Ground-state bootstrap of a loop of four Josephson junctions

Superconducting islands 1, 2 and 3 and the ground, 0, are joined by the junctions 1–0 (area 2), 1–2, 2–3 (flux phase π) and 3–0. A junction of the default area, 1, has capacitance C and Josephson energy 6, in units of e²/2C. H = 4nᵀc⁻¹n + V, where c is the capacitance matrix in units of C, nⱼ = −i ∂/∂φⱼ counts Cooper pairs, with no cut-off, and
  V = −12 cos φ₁ − 6 cos φ₃ − 6 cos(φ₁ − φ₂) + 6 cos(φ₂ − φ₃).
Bound the ground energy E₀ on both sides.

Bounds, including derived ones, are rounded outwards (lower ones down, upper ones up). Gaps and growth factors come from the printed numbers.

Here c = [3, −1, 0; −1, 2, −1; 0, −1, 2], so the charging energy is (12n₁² + 16n₁n₂ + 8n₁n₃ + 24n₂² + 24n₂n₃ + 20n₃²)/7. The ground state is invariant under (φ₁, φ₂, φ₃) → (−φ₁, −φ₂, −φ₃). For an angle θ, write i[H, θ] = 2κm with [θ, m] = i, and V′ = i[m, V]. The stationarity of m sin tθ is the recursion 2κt⟨m cos tθ m⟩ = ⟨V′ sin tθ⟩ − ½κt³⟨cos tθ⟩. For instance, at t = 1:
  θ = φ₁: κ = 12/7, m = (3n₁ + 2n₂ + n₃)/3, V′ = 12 sin φ₁ + 2 sin φ₃ + 2 sin(φ₁ − φ₂) − 2 sin(φ₂ − φ₃)
    ⟨m cos θ m⟩ = (42 − 6⟨cos φ₁⟩ + 7⟨cos φ₂⟩ − 42⟨cos 2φ₁⟩ − 7⟨cos(φ₁ + φ₃)⟩ + 7⟨cos(φ₁ − φ₃)⟩ − 7⟨cos(2φ₁ − φ₂)⟩ + 7⟨cos(φ₁ + φ₂ − φ₃)⟩ − 7⟨cos(φ₁ − φ₂ + φ₃)⟩)/24
  θ = φ₁ − φ₂: κ = 20/7, m = 0.2n₁ − 0.8n₂ − 0.4n₃, V′ = 2.4 sin φ₁ − 2.4 sin φ₃ + 6 sin(φ₁ − φ₂) + 2.4 sin(φ₂ − φ₃)
    ⟨m cos θ m⟩ = 0.525 + 0.21⟨cos φ₂⟩ − 0.21⟨cos(φ₁ − φ₃)⟩ − 0.25⟨cos(φ₁ − φ₂)⟩ − 0.21⟨cos(2φ₁ − φ₂)⟩ + 0.21⟨cos(φ₁ − φ₂ + φ₃)⟩ − 0.21⟨cos(φ₁ − φ₂ − φ₃)⟩ − 0.525⟨cos(2φ₁ − 2φ₂)⟩ + 0.21⟨cos(φ₁ − 2φ₂ + φ₃)⟩

For a real periodic F, H is the local energy ε = (H exp F)/exp F plus a positive form in the operators ∂ⱼ − ∂ⱼF. Take
  F = 1.7 cos φ₁ + 0.7 cos φ₃ + 0.7 cos(φ₁ − φ₂) − 0.7 cos(φ₂ − φ₃)
  ∂₁F = −1.7 sin φ₁ − 0.7 sin(φ₁ − φ₂)
  ∂₂F = 0.7 sin(φ₁ − φ₂) + 0.7 sin(φ₂ − φ₃)
  ∂₃F = −0.7 sin φ₃ − 0.7 sin(φ₂ − φ₃)
  ε = (−1602 − 3180 cos φ₁ − 42 cos φ₂ − 1400 cos φ₃ + 867 cos 2φ₁ + 238 cos(φ₁ + φ₃) − 42 cos(φ₁ − φ₃) − 1400 cos(φ₁ − φ₂) + 1400 cos(φ₂ − φ₃) + 245 cos 2φ₃ + 238 cos(2φ₁ − φ₂) − 238 cos(φ₁ + φ₂ − φ₃) + 42 cos(φ₁ − φ₂ + φ₃) + 196 cos(φ₁ − φ₂ − φ₃) − 196 cos(φ₂ − 2φ₃) + 245 cos(2φ₁ − 2φ₂) − 196 cos(φ₁ − 2φ₂ + φ₃) + 245 cos(2φ₂ − 2φ₃))/350
A sum of squares proves ε ≥ −15.9, so E₀ ≥ −15.9.

At level L, an operator O combines products of up to L of V's exponentials, and of up to L − 1 with one nⱼ. Every state has ⟨O†O⟩ ≥ 0, and the ground state is stationary and has ⟨O†[H, O]⟩ ≥ 0 too. The least and greatest ⟨H⟩ that they allow bound E₀, by exactly checked semidefinite duals. The gap is from the lower bound to the best trial energy, relative to the zero-point energy, E₀ − min V ≈ 7.68.

L | operators | lower, from ⟨O†O⟩ alone | lower | upper | gap | seconds
1 | 12 | −15.84 | −15.41 | none | 0.14 | 0.09
2 | 62 | −14.49 | −14.389 | −12.51 | 0.0030 | 7

Trial states give E₀ ≤ −12.78 (a product state) and E₀ ≤ −14.366 (all |nⱼ| ≤ 9). With constraints left out at level 2:

restriction | lower | distance from the best trial energy grows by
only multiples of one term's angle | −14.432 | ×2.9
no product of two exponentials | −14.60 | ×10
no new operator uses φ₁ − φ₂ | −14.51 | ×6.3
no new operator uses φ₂ − φ₃ | −14.51 | ×6.3
no new operator uses φ₃ | −14.51 | ×6.3

The constraints bound other means too. The last two columns are uncertified.

mean of | certified at level 2, with ⟨H⟩ ≤ the trial energy | an optimum of ⟨O†O⟩ ≥ 0 at level 1 | product state
cos φ₁ | [0.818, 0.829] | 0.82 | 0.84
cos(φ₁ − φ₂) | [0.36, 0.48] | 0.48 | 0.35
cos(φ₂ − φ₃) | [−0.48, −0.36] | −0.48 | −0.17
cos φ₃ | [0.36, 0.48] | 0.48 | 0.58
n₁² | [0.962, 1.051] | 0.84 | 0.94
n₁n₂ | [−0.258, −0.168] | −0.18 | 0 within 10⁻⁴
n₃² | [0.37, 0.49] | 0.36 | 0.43

O = 0.9 sin φ₁ − sin φ₃ − sin(φ₁ − φ₂) + sin(φ₂ − φ₃) has zero mean, ⟨O[H, O]⟩ ≤ 3.988 and ⟨O²⟩ ≥ 3.918, so E₁ − E₀ ≤ 1.018 (diagonalization gives 0.780). With a flux phase of 0 on junction 2–3 instead, level 2 and a trial state put E₀ in [−20.1149, −20.1060], lower by at least 5.71. The harmonic approximation min V + ½Σω, with min V ≈ −22.045 and ω ≈ 5.42, 5.42, 6.48, gives −13.385, which is provably too high.